A one-dimensional complex ABC with contact forces

The real line holds one particle A of mass 1 and charge −1, one particle B of mass 2 and charge 1 and one particle C of mass 4 and charge 2. H = Σpᵢ²/2mᵢ + Σgᵢⱼδ(xᵢ − xⱼ) over three pairs (ħ = 1), with the charges' products g(AB) = −1, g(AC) = −2 and g(BC) = 2. Is ABC stable, and where is the bottom E of its spectrum?

Decimal bounds, including those on the binding energy, are rounded outwards (lower ones down, upper ones up). Percentages come from the printed bounds.

A pair of reduced mass μ has the cusp exp(−κ|x|), with κ = −μg: κ(AB) = 1 × 2/3 = 2/3, κ(AC) = 2 × 4/5 = 8/5 and κ(BC) = −2 × 4/3 = −8/3. So AB is bound at −½ × 2/3 × 1 = −1/3 and AC is bound at −½ × 8/5 × 2 = −8/5.

Hall–Post: the internal kinetic energy is the sum of the pairs' relative ones with weights (mᵢ + mⱼ)/7, and each weight divides that pair's energy. Dropping the BC repulsion leaves E ≥ −(1/3)/(3/7) − (8/5)/(5/7) = −679/225 ≥ −3.0178.

Barta: E is at least the least Hψ/ψ of any positive ψ. The product ψ of the three cusps cancels every δ, and decays in each gap at the rate a = Σκ of the pairs spanning it. With vᵢ = −∂ᵢ ln ψ/mᵢ, the three orderings up to reflection have
ordering | a | v | Hψ/ψ = −Σ½mv²
ABC | 34/15, −16/15 | −34/15, 5/3, −4/15 | −578/225 − 25/9 − 32/225 = −247/45
ACB | 34/15, −2 | −34/15, 16/15, −1 | −578/225 − 512/225 − 1 = −263/45
BAC | −2, −16/15 | 1, −14/15, −4/15 | −1 − 98/225 − 32/225 = −71/45
The least value, in ACB, proves E ≥ −263/45 ≥ −5.8445. The rate between B and AC is −2, so ψ is not normalizable and is no trial state.

The v need not be a gradient. Squaring ∂ᵢ + mᵢvᵢ proves E ≥ −max Σ½mv² whenever the separation speeds of two neighbours, before and after their exchange, add up to at least −2g: 2 for AB, 4 for AC and −4 for BC. The optimum rounds to this, with v reversed and negated in mirror images.
ordering | v | Σ½mv²
ABC | −1.62, 0.81, 0 | 1.9683
ACB | −1.78, 0.44, 0 | 1.9714
BAC | −0.71, −1.14, 0.64 | 1.9731
In ACB, for instance, AC has 2.22 + 1.78 = 4 with CAB and CB has −0.44 − 0.81 = −1.25 with ABC. Hence E ≥ −1.9731.

For an upper bound, let the rate in a gap depend freely on the two groups that it separates: a = 1.6 for A–BC, 0.01 for B–AC and 1.6 for C–AB.
ordering | probability, rounded to sum to 1 | v | Σ½mv² | contacts Σga
ABC | 0.0032 | −1.6, 0, 0.4 | 1.600 | −1.6 + 3.2 = 1.6
ACB | 0.4984 | −1.6, 0.3975, 0.005 | 1.596 | −3.2 + 0.02 = −3.18
BAC | 0.4984 | −0.005, −1.59, 0.4 | 1.584 | −0.01 − 3.2 = −3.21
The unrounded entries give E ≤ −1.5899, and sums of 3, 8 and 24 such functions give −1.5997, −1.5998 and −1.5998 (0.49 s).

Against E ≤ −8/5, the energy of separated fragments, relative gaps are 89% for Hall–Post, 265% for Barta and 23% for the unrounded v, whose bound is −1.9711 (8 ms). Dropping the BC repulsion lowers that to −2.168.

Thresholds are −8/5 for B + AC, −1/3 for C + AB and 0 for A + BC. The upper bound is not below the value for B + AC, so stability is left open, but the binding energy cannot exceed 0.3711.